Two-photon Rabi model: fifth level of a sector

A doublet (σz = ±1, σ₊ = σ₋† = |↑⟩⟨↓|) couples to an untruncated oscillator a. In units of a's quantum,
H = a†a + 2.5σz + 0.3(a² + a†²)(σ₊ + σ₋).
Enclose the fifth-lowest eigenvalue E among the states that H connects to |0,↑⟩ (no quanta).

Bounds are rounded outwards (lower ones down, upper ones up). Gaps come from the printed numbers.

a²σ₋ annihilates |0,↑⟩, and a†²σ₋ and a†²σ₊ alternately generate |0,↑⟩, |2,↓⟩, |4,↑⟩, |6,↓⟩, |8,↑⟩, …. In this chain d(n) = ⟨n|H|n⟩ and β(n) = ⟨n−1|H|n⟩², counting sites from 0.
|4j,↑⟩: d(2j) = 4j + 2.5, β(2j) = 0.09(4j)(4j−1).
|4j+2,↓⟩: d(2j+1) = (4j+2) − 2.5 = 4j − 0.5, β(2j+1) = 0.09(4j+2)(4j+1).
Thus d = 2.5, −0.5, 6.5, 3.5, 10.5, 7.5, 14.5, 11.5, … and β = 0, 0.18, 1.08, 2.7, 5.04, 8.1, 11.88, 16.38, ….

For any weight q > 0, a link can lower the energy by at most qψ(n)² + (β/q)ψ(n−1)², by a completed square. So H ≥ diag R, with R(n) = d(n) − q(n) − β(n+1)/q(n+1) and q(0) = 0. For the tail, q(2j) = 0.4(4j) and q(2j+1) = 0.3(4j+2) give
R(2j) = 4j + 2.5 − 0.4(4j) − 0.3(4j+1) = 1.2j + 2.2,
R(2j+1) = 4j − 0.5 − 0.3(4j+2) − 0.225(4j+3) = 1.9j − 1.775.
Beyond site 16, R(n) ≥ R(18) = 13 ≥ x = 6.92, so there the pivots of H − x, eliminated inwards by p(n) = d(n) − x − β(n+1)/p(n+1), are at least q(n). From q(17) = 10.2, rounding down:
p(16): 27.58 − 100.98/10.2 → 17.68
p(15): 20.58 − 89.28/17.68 → 15.53
p(14): 23.58 − 78.3/15.53 → 18.538
p(13): 16.58 − 68.04/18.538 → 12.909
p(12): 19.58 − 58.5/12.909 → 15.048
p(11): 12.58 − 49.68/15.048 → 9.278
p(10): 15.58 − 41.58/9.278 → 11.098
p(9): 8.58 − 34.2/11.098 → 5.498
p(8): 11.58 − 27.54/5.498 → 6.57
p(7): 4.58 − 21.6/6.57 → 1.292
p(6): 7.58 − 16.38/1.292 → −5.099
p(5): 0.58 + 11.88/5.099 → 2.909
p(4): 3.58 − 8.1/2.909 → 0.795
p(3): −3.42 − 5.04/0.795 → −9.76
p(2): −0.42 + 2.7/9.76 → −0.144
p(1): −7.42 + 1.08/0.144 → 0.08
p(0): −4.42 − 0.18/0.08 → −6.67
With four negative pivots, Sylvester's law of inertia allows at most four levels below x, so E ≥ 6.92.

Cutting the chain after site 16 can only raise each level (Ritz). At x = 6.922, rounding up:
p(16): 27.578 → 27.578
p(15): 20.578 − 89.28/27.578 → 17.341
p(14): 23.578 − 78.3/17.341 → 19.063
p(13): 16.578 − 68.04/19.063 → 13.009
p(12): 19.578 − 58.5/13.009 → 15.082
p(11): 12.578 − 49.68/15.082 → 9.285
p(10): 15.578 − 41.58/9.285 → 11.1
p(9): 8.578 − 34.2/11.1 → 5.497
p(8): 11.578 − 27.54/5.497 → 6.568
p(7): 4.578 − 21.6/6.568 → 1.29
p(6): 7.578 − 16.38/1.29 → −5.119
p(5): 0.578 + 11.88/5.119 → 2.899
p(4): 3.578 − 8.1/2.899 → 0.784
p(3): −3.422 − 5.04/0.784 → −9.85
p(2): −0.422 + 2.7/9.85 → −0.147
p(1): −7.422 + 1.08/0.147 → −0.075
p(0): −4.422 + 0.18/0.075 → −2.022
Five are negative, so E < 6.922.

Likewise, with more digits and enough sites to converge, for levels 1 to 6:
level | uncoupled | lower | upper
1 | −0.5 | −0.7221 | −0.7220
2 | 2.5 | 2.1418 | 2.1419
3 | 3.5 | 2.5593 | 2.5595
4 | 6.5 | 4.6401 | 4.6402
5 | 7.5 | 6.9212 | 6.9213
6 | 10.5 | 7.3681 | 7.3682
Levels 2 and 3 stay at least 0.417 apart.

Levels 4 to 6 have the mean spacing D ≈ 1.36. Each row is a separate certificate, whose pivots keep more digits than the worked ones.
last site kept | lower (pivots) | upper (chain cut there) | gap/D | time
4 | 2.02 (tail) | 11.21 | 6.8 | 3 ms
6 | 3.92 (tail) | 7.27 | 2.5 | 3 ms
9 | 6.70 | 7.10 | 0.29 | 3 ms
13 | 6.9170 | 6.9245 | 0.0055 | 3 ms
17 | 6.921264 | 6.921288 | 1.8e-5 | 6 ms
21 | 6.921277840 | 6.921277874 | 2.5e-8 | 4 ms
(tail): set by the least R further out.

The uncertified eigenvector's largest weights are 27% on |4,↑⟩, 26% on |14,↓⟩ and 13% on |16,↑⟩, with ⟨a†a⟩ ≈ 11.6 and ⟨σz⟩ ≈ 0.054.